Klein–Gordon levels of a spinless particle in the exponential well, from both sides

In the continuum in three dimensions (ħ = c = 1, unit mass), (E − V)²ψ = (1 − ∇²)ψ with V = −1.6e^(−0.4r). Bound the lowest positive E for ℓ = 0, ℓ = 1 and ℓ = 2. Errors are relative to the binding energy 1 − E.

Bounds are rounded outwards (lower ones down, upper ones up). Errors come from the printed numbers.

In each sector, and for any φ(r), completing a square gives 1 − ∇² ≥ M = 1 + φ′ + (2ℓ + 2)φ/r − φ². A solution needs (E − V)² ≥ M somewhere, and V ≤ 0, so E ≥ inf L with L = V + √M. From above, a trial energy E < 1 is at or above the level once ⟨(E − V)²⟩ ≥ 1 + ⟨p²⟩ in some state, so any reduced radial function u gives E ≤ ⟨V⟩ + √(1 + ⟨p²⟩ − ⟨V²⟩ + ⟨V⟩²). From a simple start, and with coefficients from convex optimization, each step adds the term that does best and can be rounded and proved in interval arithmetic, with near ties going to the shorter formula. A few of the others, picked by rank, are compared with it, using unrounded and uncertified optima. The tables give L at a few radii, the lower bound's error, and the time to round and prove it. Errors are measured from the middle of a validated node count's interval.

Take ℓ = 0.
1. With φ = 0.8, M = 1.6/r + 0.36 and L ≥ 0.309, tightest at r ≈ 1.3.
2. Adding e^(−r) removes 85% of the error. That gain would be 88% as large with r e^(−2r) and 33% with r/√(0.25 + r²). With φ = 0.918 − 0.87e^(−r), M = 1.836/r + 0.157276 − 1.74e^(−r)/r + 2.46732e^(−r) − 0.7569e^(−2r) and L ≥ 0.396, tightest at r ≈ 0.98 and ∞.
3. Adding r e^(−0.2r) removes 91% of the error. That gain would be 99% as large with r/(25 + r²) and 36% with r/(0.2 + r). With φ = 0.8 − 0.753e^(−r) + 0.1112r e^(−0.2r), M = 1.6/r + 0.36 + 0.3336e^(−0.2r) − 0.20016r e^(−0.2r) − 0.01236544r²e^(−0.4r) − 1.506e^(−r)/r + 1.9578e^(−r) + 0.1674672r e^(−1.2r) − 0.567009e^(−2r) and L ≥ 0.4105, tightest at r ≈ 0.73 and 2.2.
4. Adding r e^(−2r) removes 90% of the error. That gain would be 96% as large with e^(−2r) and 40% with r/(0.25 + r²). With φ = 0.797 − 0.7966e^(−r) + 0.11426r e^(−0.2r) + 0.1004r e^(−2r), φ′ + 2φ/r = 1.594/r + 0.7966(r − 2)e^(−r)/r + 0.022852(15 − r)e^(−0.2r) + 0.1004(3 − 2r)e^(−2r) and L ≥ 0.41175, tightest at r ≈ 0.93 and 2.4.
A node count gives 0.411881 < E < 0.411882.
step | L(0.3) | L(0.8) | L(1.5) | L(2.4) | L(4) | error | time
1 | 0.967 | 0.374 | 0.316 | 0.401 | 0.549 | 17% | 10 ms
2 | 0.423 | 0.397 | 0.401 | 0.424 | 0.485 | 2.7% | 70 ms
3 | 0.4263 | 0.4107 | 0.4112 | 0.4107 | 0.4149 | 0.23% | 0.1 s
4 | 0.41190 | 0.41176 | 0.41181 | 0.41175 | 0.41359 | 0.022% | 0.2 s
u = r e^(−0.76r) has ⟨p²⟩ = 0.5776, ⟨V⟩ = −6859/8640 ≈ −0.7939 and ⟨V²⟩ = 438976/609725 ≈ 0.7200, so the root is about 1.2198 and E ≤ 0.426 (2.4%). u = r e^(−1.07√(r² + 2.25)) has ⟨p²⟩ ≈ 0.602505, ⟨V⟩ ≈ −0.826754 and ⟨V²⟩ ≈ 0.751527, so the root is about 1.238749 and E ≤ 0.41200 (0.020%). The Schrödinger level, near 0.4701 with its rest mass, is too high by about 9.9%.

Take ℓ = 1.
1. With φ = 0.74, M = 2.96/r + 0.4524 and L ≥ 0.669, tightest at r ≈ 1.8 and ∞.
2. Adding r e^(−0.2r) removes 84% of the error. That gain would be 99% as large with r/(25 + r²). With φ = 0.4 + 0.289r e^(−0.2r), M = 1.6/r + 0.84 + 1.445e^(−0.2r) − 0.289r e^(−0.2r) − 0.083521r²e^(−0.4r) and L ≥ 0.7183, tightest at r ≈ 1.7 and 5.7.
3. Adding r e^(−2r) removes 86% of the error. That gain would be 97% as large with r/(4 + r²). With φ = 0.53 + 0.2127r e^(−0.2r) − 0.95r e^(−2r), M = 2.12/r + 0.7191 + 1.0635e^(−0.2r) − 0.268002r e^(−0.2r) − 0.04524129r²e^(−0.4r) − 4.75e^(−2r) + 2.907r e^(−2r) + 0.40413r²e^(−2.2r) − 0.9025r²e^(−4r) and L ≥ 0.7261, tightest at r ≈ 1.2, 2.5 and 5.2.
A node count gives 0.727362 < E < 0.727363.
step | L(0.8) | L(1.6) | L(2.5) | L(3.8) | L(6) | error | time
1 | 0.876 | 0.674 | 0.691 | 0.760 | 0.827 | 21% | 20 ms
2 | 0.7966 | 0.7186 | 0.7252 | 0.7268 | 0.7191 | 3.3% | 40 ms
3 | 0.7363 | 0.7269 | 0.7262 | 0.7270 | 0.7271 | 0.46% | 0.1 s
u = r² e^(−0.82r) has ⟨p²⟩ = 0.6724, ⟨V⟩ ≈ −0.53726 and ⟨V²⟩ ≈ 0.35116, so the root is about 1.26881 and E ≤ 0.7316 (1.6%). u = r^2.47 e^(−1.02r) has ⟨p²⟩ ≈ 0.691690, ⟨V⟩ ≈ −0.552367 and ⟨V²⟩ ≈ 0.358701, so the root is about 1.279882 and E ≤ 0.72752 (0.058%).

Take ℓ = 2.
1. With φ = 0.57, M = 3.42/r + 0.6751 and L ≥ 0.821, tightest at r ≈ 1.9 and ∞.
2. Adding r e^(−0.2r) removes 91% of the error. That gain would be 93% as large with e^(−0.05r). With φ = 0.39 + 0.224r e^(−0.2r), M = 2.34/r + 0.8479 + 1.568e^(−0.2r) − 0.21952r e^(−0.2r) − 0.050176r²e^(−0.4r) and L ≥ 0.9194, tightest at r ≈ 2.0 and 8.5.
3. Adding r/(4 + r²) removes 84% of the error. That gain would be 99.6% as large with r e^(−0.5r). With φ = 0.2 + 0.264r e^(−0.2r) + 0.59r/(4 + r²), M = 1.2/r + 0.96 + 1.848e^(−0.2r) − 0.1584r e^(−0.2r) − 0.069696r²e^(−0.4r) + 4.13/(4 + r²) − 0.236r/(4 + r²) − 0.31152r²e^(−0.2r)/(4 + r²) − 1.5281r²/(4 + r²)² and L ≥ 0.9278, tightest at r ≈ 2.6 and 5.6.
A node count gives 0.929422 < E < 0.929423.
step | L(1) | L(2.6) | L(4) | L(6) | L(10) | error | time
1 | 0.951 | 0.845 | 0.914 | 0.971 | 0.979 | 154% | 20 ms
2 | 0.9911 | 0.9247 | 0.9343 | 0.9270 | 0.9221 | 14% | 60 ms
3 | 0.9679 | 0.9278 | 0.9287 | 0.9281 | 0.9456 | 2.3% | 0.1 s
u = r³ e^(−0.77r) has ⟨p²⟩ = 0.5929, ⟨V⟩ ≈ −0.317799 and ⟨V²⟩ ≈ 0.136891, so the root is about 1.247800 and E ≤ 0.93001 (0.83%). u = r³ e^(−0.789√(r² + 0.64)) has ⟨p²⟩ ≈ 0.594134, ⟨V⟩ ≈ −0.319073 and ⟨V²⟩ ≈ 0.136495, so the root is about 1.248778 and E ≤ 0.92971 (0.41%).

Without the node counts, the best bounds above put the steps from one of these levels to the next between 0.3141 and 0.3158, and between 0.2002 and 0.2037.